Temple's inequality for a hindered plane rotor

(a) A plane rotor has H = −d²/dθ² + V with V = (1/5) cos θ − (1/10) cos 2θ, on 2π-periodic functions and in units of its rotational constant. E₀ is its lowest energy among states odd in θ. Enclose E₀ from the mean and variance of H in simple states, with a proved bound on the next level.
(b) As in (a), with V = (1/2) cos θ − (1/10) cos 2θ.
(c) As in (a), with V = 2 cos θ − (1/10) cos 2θ.

Bounds are rounded outwards (lower ones down, upper ones up), and energy variances are rounded up. Gaps and percentages come from the rounded numbers as printed.

(a) Writing ψ = f(θ) sin θ turns H into −∇² + V on f, where ∇²f = f″ + 2f′ cot θ, with weight sin²θ, and V gains the constant 1. With c = cos θ ∈ [−1, 1] and the constant 1 included, V = −c²/5 + c/5 + 11/10.

Let E₁ be the next level in this sector. Without V, level n is n(n + 2). Since
  V − 7/10 = −c²/5 + c/5 + 2/5 = (c + 1)(2/5 − c/5) ≥ 0
min–max gives E₁ ≥ 3 + 7/10.

If E₁ ≥ ρ, then (H − E₀)(H − ρ) ≥ 0, so a state of mean energy η < ρ and variance σ² gives Temple's bounds η − σ²/(ρ − η) ≤ E₀ ≤ η. Take ρ = 37/10.

For f = 1 − c/12, (H − 1)f = c³/60 − 13c²/60 − 7c/120 + 1/10. Averaging over the normalized measure, ⟨cⁿ⁺²⟩/⟨cⁿ⟩ = (n + 1)/(n + 4) and odd moments vanish, so ⟨c²⟩ = 1/4, ⟨c⁴⟩ = 1/8 and ⟨c⁶⟩ = 5/64. Then
  ‖f‖² = ⟨c²/144 − c/6 + 1⟩ = 1/576 + 1 = 577/576
  (f, (H − 1)f) = ⟨−c⁴/720 + 5c³/144 − 61c²/288 − c/15 + 1/10⟩ = −1/5760 − 61/1152 + 1/10 = 3/64
  ‖(H − 1)f‖² = ⟨c⁶/3600 − 13c⁵/1800 + 9c⁴/200 + 103c³/3600 − 23c²/576 − 7c/600 + 1/100⟩ = 1/46080 + 9/1600 − 23/2304 + 1/100 = 29/5120
so η = 1 + (3/64)/(577/576) = 604/577 and σ² = (29/5120)/(577/576) − (27/577)² < 0.00347. Thus E₀ ≥ 604/577 − 0.00347/(37/10 − 604/577) > 1.04548.

So 1.04548 ≤ E₀ ≤ 1.04680, a gap of 0.098% of the height above the bottom of the well (1.35). Numerically (uncertified) E₀ ≈ 1.046256. On the same scale the lower bound misses it by 0.057%, and the upper by 0.040%. By Eckart's inequality this state has a squared overlap of at least (ρ − η)/(ρ − E₀) ≥ (15309/5770)/(37/10 − 1.04548) ≥ 0.9995 with the true one.

(b) With c = cos θ ∈ [−1, 1] and the constant 1 included, V = −c²/5 + c/2 + 11/10.

Without V, level n is n(n + 2). Since
  V − 2/5 = −c²/5 + c/2 + 7/10 = (c + 1)(7/10 − c/5) ≥ 0
min–max gives E₁ ≥ 3 + 2/5 = 17/5.

Take ρ = 17/5.

For f = 1 − c/6, (H − 1)f = c³/30 − 17c²/60 − c/60 + 1/10. Averaging over the normalized measure, ⟨cⁿ⁺²⟩/⟨cⁿ⟩ = (n + 1)/(n + 4) and odd moments vanish, so ⟨c²⟩ = 1/4, ⟨c⁴⟩ = 1/8 and ⟨c⁶⟩ = 5/64. Then
  ‖f‖² = ⟨c²/36 − c/3 + 1⟩ = 1/144 + 1 = 145/144
  (f, (H − 1)f) = ⟨−c⁴/180 + 29c³/360 − 101c²/360 − c/30 + 1/10⟩ = −1/1440 − 101/1440 + 1/10 = 7/240
  ‖(H − 1)f‖² = ⟨c⁶/900 − 17c⁵/900 + 19c⁴/240 + 29c³/1800 − 203c²/3600 − c/300 + 1/100⟩ = 1/11520 + 19/1920 − 203/14400 + 1/100 = 113/19200
so η = 1 + (7/240)/(145/144) = 746/725 and σ² = (113/19200)/(145/144) − (21/725)² < 0.00501. Thus E₀ ≥ 746/725 − 0.00501/(17/5 − 746/725) > 1.02685.

So 1.02685 ≤ E₀ ≤ 1.02897, a gap of 0.13% of the height above the bottom of the well (1.63). Numerically (uncertified) E₀ ≈ 1.028331. On the same scale the lower bound misses it by 0.091%, and the upper by 0.039%. By Eckart's inequality this state has a squared overlap of at least (ρ − η)/(ρ − E₀) ≥ (1719/725)/(17/5 − 1.02685) ≥ 0.9991 with the true one.

(c) With c = cos θ ∈ [−1, 1] and the constant 1 included, V = −c²/5 + 2c + 11/10.

Without V, level n is n(n + 2). Since
  V + 9/8 = −c²/5 + 2c + 89/40 = (c + 1)(11/5 − c/5) + 1/40 ≥ 0
min–max gives E₁ ≥ 3 − 9/8 = 15/8.

Take ρ = 15/8.

For f = 1 − 2c/3, (H − 1)f = 2c³/15 − 23c²/15 − c/15 + 1/10. Averaging over the normalized measure, ⟨cⁿ⁺²⟩/⟨cⁿ⟩ = (n + 1)/(n + 4) and odd moments vanish, so ⟨c²⟩ = 1/4, ⟨c⁴⟩ = 1/8 and ⟨c⁶⟩ = 5/64. Then
  ‖f‖² = ⟨4c²/9 − 4c/3 + 1⟩ = 1/9 + 1 = 10/9
  (f, (H − 1)f) = ⟨−4c⁴/45 + 52c³/45 − 67c²/45 − 2c/15 + 1/10⟩ = −1/90 − 67/180 + 1/10 = −17/60
  ‖(H − 1)f‖² = ⟨4c⁶/225 − 92c⁵/225 + 7c⁴/3 + 52c³/225 − 68c²/225 − c/75 + 1/100⟩ = 1/720 + 7/24 − 17/225 + 1/100 = 91/400
so η = 1 + (−17/60)/(10/9) = 149/200 and σ² = (91/400)/(10/9) − (51/200)² < 0.14. Thus E₀ ≥ 149/200 − 0.14/(15/8 − 149/200) = 14037/22600 > 0.62110.

For f = 1 − 2c/3 + c²/6, (H − 1)f = −c⁴/30 + 7c³/15 − 11c²/60 − c/15 − 7/30. With ⟨c⁸⟩ = 7/128 as well,
  ‖f‖² = ⟨c⁴/36 − 2c³/9 + 7c²/9 − 4c/3 + 1⟩ = 1/288 + 7/36 + 1 = 115/96
  (f, (H − 1)f) = ⟨−c⁶/180 + c⁵/10 − 3c⁴/8 + 26c³/45 − 8c²/45 + 4c/45 − 7/30⟩ = −1/2304 − 3/64 − 2/45 − 7/30 = −749/2304
  ‖(H − 1)f‖² = ⟨c⁸/900 − 7c⁷/225 + 23c⁶/100 − c⁵/6 − 47c⁴/3600 − 29c³/150 + 9c²/100 + 7c/225 + 49/900⟩ = 7/115200 + 23/1280 − 47/28800 + 9/400 + 49/900 = 10753/115200
so η = 1 + (−749/2304)/(115/96) = 2011/2760 and σ² = (10753/115200)/(115/96) − (749/2760)² < 0.00428. Thus E₀ ≥ 2011/2760 − 0.00428/(15/8 − 2011/2760) > 0.72488.

So 0.72488 ≤ E₀ ≤ 0.72863, a gap of 0.13% of the height above the bottom of the well (2.83). Numerically (uncertified) E₀ ≈ 0.728233. On the same scale the lower bounds 0.62110 and 0.72488 miss it by 3.8% and 0.12%, and the upper bounds 0.74500 and 0.72863 by 0.59% and 0.014%. By Eckart's inequality the last state has a squared overlap of at least (ρ − η)/(ρ − E₀) ≥ (791/690)/(15/8 − 0.72488) ≥ 0.9967 with the true one.